The spatial extent of 4-fluorophenol from density matrices under an energy cap

4-Fluorophenol, C₆H₅FO, is the planar ring C(OH)–CH–CH–C(F)–CH–CH, numbered 1 to 6 in that order, with O7 on C1 and F8 on C4. The ring atoms lie on a circle in the yz plane, with z pointing from its centre to C1 and numbers increasing from +z towards +y, and outside bonds are radial (120° angles within substituents, O–H turned towards the next ring atom). It has C1–C2 = 1.41, C2–C3 = 1.40, C3–C4 = 1.39, C4–C5 = 1.39, C5–C6 = 1.40, C6–C1 = 1.40, C1–O7 = 1.35, C4–F8 = 1.34, O–H = 0.97 and C–H = 1.09 Å. Ĥ is the Coulomb Hamiltonian of 10 π electrons (48 more are frozen) in 8 orbitals: π₁² π₂² π₃² π₄² π₅² of Hartree–Fock (RHF) in cc-pVDZ, and the 3 virtual π combinations closest to the STO-3G space. Its rounded integrals define a finite-basis problem, not the continuum one. Energies are in mEh, with totals counted from E(RHF) = −404.436 Eh. The Fock levels are π₁ −687 (84% on F8), π₂ −594 (64% on O7), π₃ −483, π₄ −353, π₅ −312 (26% on C4), π₆ 220 (27% each on C2 and C5), π₇ 239 (34% on C1) and π₈ 453. Percentages are uncertified weights of orbitals on atoms and, below, of vectors in excitations i → a of the RHF determinant (only the largest are listed).

ψ is the lowest of 1176 ¹A′ states (in Cs), and A is the spatial extent, Σr² over the 10 active electrons, about the centre of nuclear charge (in a₀²). Operators are projected on these states. Enclose ⟨A⟩ in ψ by semidefinite programs over the 1108 elements of the one- and two-electron density matrices, given the electron number N, the spin S and an upper bound U on the energy. Bounds are rounded outwards. Widths are taken from the printed bounds; other table entries, intermediate steps and diagnostics use unrounded values.

The one-electron matrix of A has the rounded eigenvalues 9.58, 9.67, 9.8, 9.92, 10.49, 10.96, 28.24, 28.86. Filling the unrounded ones from either end with 5 pairs gives A₋ = 98.9 ≤ A ≤ A₊ = 177. Shell by shell, RHF gives 2×25.901 (π₁) + 2×22.676 (π₂) + 2×14.470 (π₃) + 2×10.957 (π₄) + 2×13.106 (π₅) ≈ 174.22. Every state has ⟨O†O⟩ ≥ 0 for O ~ aa (D), a†a† (Q) and a†a (G), and ⟨O†O + OO†⟩ ≥ 0 for aaa (T1). For O ~ a†a that keep its spin and spatial symmetry, the eigenstate ψ also obeys 28 Brillouin equations ⟨[Ĥ, O]⟩ = 0 (B) and, being the lowest, stability, ⟨[O†, [Ĥ, O]]⟩ ≥ 0 (St). So ⟨A⟩ lies between the extremes of A over all density matrices that pass these tests and have ⟨Ĥ⟩ ≤ U; no gap is needed. With U = −67.14, from full CI, verified dual solutions give these intervals, whose widths are in units of 0.134, the distance from RHF's 174.221 to the uncertified true 174.087:
conditions | largest block | seconds | energy ≥ | ⟨A⟩ | width
D and occupations ≤ 2 | 36 | 1.6 | −4440 | [99.8, 177.0] | 580
DQ | 36 | 2.1 | −299 | [157.2, 176.4] | 140
DQG | 64 | 6.1 | −79 | [172.0, 175.5] | 26
DQG + B | 64 | 6.1 | −79 | [173.2, 174.4] | 9.0
DQG + T1 | 168 | 24 | −69.6 | [173.1, 174.8] | 13
DQG + T1 + B | 168 | 25 | −69.6 | [173.74, 174.24] | 3.7

B removes 66% of the DQG width. It cannot raise the energy bound, since the relaxed set is closed under orbital rotations. T1 takes the distance from that bound to U from 11.86 to 2.46, for which a square-root law predicts a width of 3.5×√(2.46/11.86) ≈ 1.6; it is 1.7. Keeping occupations between 0 and 2, DQG + B gives [173.0, 174.4] without D, [171.0, 174.5] without Q and [159.4, 174.7] without G.

On states of this N and S, with the squares O†O sorted by O's spin, the DQG certificates read, with rounded multipliers, A − 172.0 ⪰ 0.105(U − Ĥ) + squares, whose mean in ψ includes 41% from singlet G, 28% from triplet G and 12% from singlet D; and 175.5 − A ⪰ 0.0473(U − Ĥ) + squares, whose mean in ψ includes 46% from singlet G, 28% from triplet G and 11% from singlet Q. DQG's extreme one-electron density matrices (uncertified) differ most in:
element | of A | at the minimum | in ψ | at the maximum
π₂–π₇ | 2.47 | −0.111 | −0.005 | 0.098
π₃–π₇ | 1.79 | −0.086 | 0.003 | 0.089
π₁–π₇ | 2.13 | −0.072 | 0.0003 | 0.083
π₂–π₈ | 1.73 | −0.061 | −0.002 | 0.061
The minimum has |⟨[Ĥ, O]⟩| = 130 for the rotation of π₂ into π₇, and a violated doublet T1 condition, led by a(π₄) a(π₄) a(π₆). The maximum has |⟨[Ĥ, O]⟩| = 120 for the rotation of π₂ into π₇, and a violated doublet T1 condition, led by a(π₄) a(π₄) a(π₆).

Looser caps give these intervals, beside the extremes over genuine states under the same cap:
cap U | all ¹A′ states (uncertified) | DQG | DQG + B | DQG + B + St
none | – | [98.9, 177.0] | [99.7, 174.9] | [130.7, 174.6]
0 (RHF) | [168.2, 176.3] | [167.4, 176.4] | [170.5, 174.6] | [170.5, 174.5]
−63.1 (CISD) | [173.0, 175.0] | [171.6, 175.7] | [173.0, 174.4] | [173.0, 174.4]
−67.14 (full CI) | [174.046, 174.128] | [172.0, 175.5] | [173.2, 174.4] | [173.2, 174.4]

Under the RHF and CISD caps, DQG + B gives a narrower interval than perfect knowledge of which density matrices belong to states would. With no cap, B and St leave 56% of DQG's interval, and B alone 96%. Every interval contains the RHF value, 174.221, so the direction of the correlation shift is not decided.